Stretching zero-point energy of O-methylhydroxylamine

Consider the 7 bonds of O-methylhydroxylamine (SMILES CON), with the dihedral C–O–N–(lone pair) near 0°, leaving out all other motion: 1 is C–O (1.408 Å, a = 2.03 Å⁻¹); 2 is N–O (1.428 Å, a = 2.01 Å⁻¹); 3 and 4 are C–H (1.106 Å, a = 1.97 Å⁻¹); 5 is C–H (1.101 Å, a = 1.93 Å⁻¹); 6 and 7 are N–H (1.025 Å, a = 2.2 Å⁻¹). With Δrᵢ a bond's extension and aᵢ its Morse parameter, let xᵢ = aᵢΔrᵢ ∈ ℝ, pᵢ = −i∂/∂xᵢ and yᵢ = 1 − exp(−xᵢ). Wilson's kinetic matrix and B3LYP/def2-SVP force constants, rounded and without couplings under 0.4%, give symmetric matrices g and f. In cm⁻¹, H = p·gp + y·fy, with

p·gp = 10.1p₁² + 9.12p₂² + 70.4(p₃² + p₄²) + 67.5p₅² + 86.8(p₆² + p₇²) − 2.9p₁p₂ − 4.2(p₁p₃ + p₁p₄) − 3(p₁p₅ + p₆p₇) − 2.6(p₂p₆ + p₂p₇) − 3.4p₃p₄ − 3.5(p₃p₅ + p₄p₅),
y·fy = 33700y₁² + 30900y₂² + 33000(y₃² + y₄²) + 36000y₅² + 34700(y₆² + y₇²) + 2900y₁y₂ + 3200(y₁y₃ + y₁y₄) + 1900y₁y₅ + 1100(y₂y₆ + y₂y₇) + 640y₃y₄ + 350(y₃y₅ + y₄y₅).

Bound its lowest eigenvalue E. All claims are about this model, not about experiment.

Bounds, including any figure marked "at least", are rounded outwards (lower ones down, upper ones up); within lower bounds, ε and d·η/2 are rounded up, and the bonds' energies down. The percentages below come from the printed numbers.

Uncoupled, each bond would be a Morse oscillator with energy √(gᵢᵢfᵢᵢ) − gᵢᵢ/4, in all 580.887 + 528.576 + 2·1506.605 + 1541.971 + 2·1713.800 = 9092.244. Since |2gᵢⱼpᵢpⱼ| ≤ ε(gᵢᵢpᵢ² + gⱼⱼpⱼ²) for ε = |gᵢⱼ|/√(gᵢᵢgⱼⱼ), and likewise for f, paying for the cross terms leaves the shares (0.632, 0.754, 0.87, 0.87, 0.89, 0.935, 0.935) of the gᵢᵢ and (0.831, 0.921, 0.936, 0.936, 0.96, 0.983, 0.983) of the fᵢᵢ. So E ≥ 421.2 + 440.65 + 2·1360.12 + 1425.88 + 2·1643.53 = 8295.03, and with one quantum in bond 1 the next level is at least 9127.86.

Completing a square with any vector field F(x) gives p·gp ≥ div F − F·g⁻¹F. Take F = N(y − η) for a matrix N with diagonal d, so that div F = Σdᵢ(1 − yᵢ), and put η = f⁻¹d/2. What remains is a quadratic form, and

E ≥ tr N − d·η/2 whenever f − Nᵀg⁻¹N ⪰ 0.

For N = diag(499.4, 461.1, 1468.9, 1468.9, 1502.9, 1702.3, 1702.3) that matrix has the pivots 7990, 6240, 1970, 1660, 663, 942, 3.75, and E ≥ 8805.8 − 91.52. The choice N = √(gf) makes the matrix vanish. Its trace is half the sum of the harmonic frequencies 1025.5, 1179.8, 2999.9, 3070.0, 3135.3, 3439.9, 3500.9, which before their rounding is at least 9175.662. It has d = (574.68, 526.77, 1522.84, 1522.84, 1558.04, 1735.24, 1735.24) and η = (0.00547, 0.00738, 0.0225, 0.0225, 0.0213, 0.0249, 0.0249), whose unrounded values give d·η/2 ≤ 97.506.

From above, take the product of exp(−bᵢ(1 − mᵢ)xᵢ + bᵢyᵢ), with b = (57.76, 58.21, 21.65, 21.65, 23.09, 19.99, 19.99) and means ⟨y⟩ = m = (0.0056, 0.00744, 0.0225, 0.0225, 0.0213, 0.0249, 0.0249). Its energy is 4498.00 (kinetic) + 4499.09 (variances) + 97.76 (m·fm). Ritz's method multiplies it by polynomials in y. Each distance below is to the best opposite bound, 9078.204 or 9078.228, relative to the anharmonic correction 97.506.

method | bound | distance | time
N diagonal | ≥ 8714.28 | 373% | 30 ms
N on bonds that meet (27 entries) | ≥ 9074.5 | 3.8% | 60 ms
N full (49 entries) | ≥ 9078.156 | 0.074% | 20 ms
degree 0 (1 function) | ≤ 9094.9 | 17% | 40 ms
degree 2 (36 functions) | ≤ 9078.60 | 0.41% | 50 ms
degree 4 (330 functions) | ≤ 9078.234 | 0.031% | 60 ms
degree 6 (1716 functions) | ≤ 9078.228 | 0.025% | 100 ms

Temple's inequality, with the variance 1.136 at degree 6 and the next level's bound 9127.86, gives E ≥ 9078.204. That beats the full N. So 9078.204 ≤ E ≤ 9078.228 for O-methylhydroxylamine, and the uncoupled value is too high by at least 14.

Forcing some entries of N to zero, and maximizing its trace again, shows what the 5 kinds of pair with the largest |NᵢⱼNⱼᵢ| are worth; the loss is the fall in the lower bound. Couplings are relative to the geometric mean of the diagonal, and the correlation of the y's is the Ritz state's.

pairs | bonds | in g | in f | correlation | loss
(1,2) | C–O, N–O | −0.151 | 0.045 | −0.098 | 57
(1,3) (1,4) | C–O, C–H | −0.079 | 0.048 | −0.057 | 42
(3,5) (4,5) | C–H, C–H | −0.025 | 0.005 | −0.015 | 44
(6,7) | N–H, N–H | −0.017 | 0 | −0.008 | 29
(3,4) | C–H, C–H | −0.024 | 0.010 | −0.016 | 23

For other masses, recalculate the full N, and the Ritz value at degree 6 with b and m adapted to the new g. A deuteron on bond 3 makes g₃₃ = 37.97 and 8679.535 ≤ E ≤ 8679.612. A deuteron on bond 5 makes g₅₅ = 36.37 and 8670.157 ≤ E ≤ 8670.232. A deuteron on bond 6 makes g₆₆ = 46.35 and 8620.439 ≤ E ≤ 8620.512. In this model deuterium therefore prefers bond 6 (N–H), by at least 49 cm⁻¹.

Gaps and ratios use the printed bounds unless stated. Intermediate decimals and uncertified values are each rounded from full precision. The final lower bound is from Temple's inequality.